Inner projections for a two-electron quantum dot

Two electrons in ℝ² have H = ½(p₁² + p₂² + r₁² + r₂²) + V in oscillator units, with V = 5/r at distance r. In effective atomic units that is ω = 1/25. E is the lowest level with relative angular momentum 5 (a triplet) and an unexcited centre of mass.

Bounds are rounded outwards (lower ones down, upper ones up). Gaps come from the printed numbers.

Write the state as f(r) times the free r⁵ exp(−r²/4). On f, H = 7 + K + V, and means ⟨…⟩ have the weight r¹¹ exp(−r²/2). Here Krᵏ = k rᵏ − k(k + 10) rᵏ⁻², so Kr = −11/r + r and Kr² = −24 + 2r². Its levels are 0, 2, 4, … ⟨Krᵏ⟩ = 0 and ⟨r⟩ = μ = (693/256)√(π/2) ≈ 3.392761 give ⟨r⁻¹⟩ = (1/11)μ, ⟨r²⟩ = 12, ⟨r³⟩ = 13μ, ⟨r⁴⟩ = 168 and ⟨r⁵⟩ = 195μ.

Schwarz's inequality gives V ≥ |g⟩⟨g|/⟨g²/V⟩ for any g. Choosing g = (K − ε)f makes this weaker repulsion solvable: it lifts as many of K's levels above ε as the quadratic form G = ⟨fg⟩ + ⟨g²/V⟩ has negative directions. Try f = 1 + (5/11)r, with Kf = −5/r + (5/11)r and 1/V = r/5:
⟨f²⟩ = ⟨1 + (10/11)r + (25/121)r²⟩ = 1 + (10/11)μ + 300/121 = 421/121 + (10/11)μ
⟨f Kf⟩ = ⟨−5/r − 25/11 + (5/11)r + (25/121)r²⟩ = −(5/11)μ − 25/11 + (5/11)μ + 300/121 = 25/121
⟨rf²⟩ = ⟨r + (10/11)r² + (25/121)r³⟩ = μ + 120/11 + (325/121)μ = 120/11 + (446/121)μ
⟨rf Kf⟩ = ⟨−5 − (25/11)r + (5/11)r² + (25/121)r³⟩ = −5 − (25/11)μ + 60/11 + (325/121)μ = 5/11 + (50/121)μ
⟨r(Kf)²⟩ = ⟨25/r − (50/11)r + (25/121)r³⟩ = (25/11)μ − (50/11)μ + (325/121)μ = (50/121)μ.
So G ≈ 0.48701 − 7.3063ε + 4.6829ε², negative from 0.070 to 1.490. Hence E − 7 ≥ 1.490. This f has the exact cusp, so (K + V)f = 25/11 + (5/11)r, with mean 1.49294 and variance 0.00380. Temple's bound with the free level 2 is 1.485.

At ε = 1.491, one level must be lifted:
f = 1 + 0.49r + 0.024r²
g = −5.39/r − 2.067 − 0.24059r + 0.012216r²
⟨fg⟩ ≈ ⟨−5.39/r − 4.7081 − 1.38278r − 0.1552811r² + 0.00021168r³ + 0.000293184r⁴⟩ ≈ −12.86678
⟨g²/V⟩ ≈ ⟨5.81042/r + 4.456452 + 1.37321r + 0.1725821r² + 0.001476521r³ − 0.001175619r⁴ + 0.00002984613r⁵⟩ ≈ 12.86590.
G ≈ −0.00088 < 0, so E − 7 ≥ 1.491. Bazley's projection on 1, 2, 4, 8 and 16 of K's eigenfunctions gives 1.473, 1.4891, 1.49093, 1.4910896 and 1.49109860.

Building f from the first n of 1, r, r², …, with Rayleigh–Ritz in the same, encloses E − 7. Gaps are relative to V's shift of this level, about 1.49.
n | lower | upper | gap | time
2 | 1.49090 | 1.49123 | 0.022% | 6 ms
3 | 1.49109847 | 1.49109914 | 4.5×10⁻⁵% | 7 ms
4 | 1.4910989689 | 1.4910989753 | 4.3×10⁻⁷% | 10 ms
So 8.4910989689 ≤ E ≤ 8.4910989753.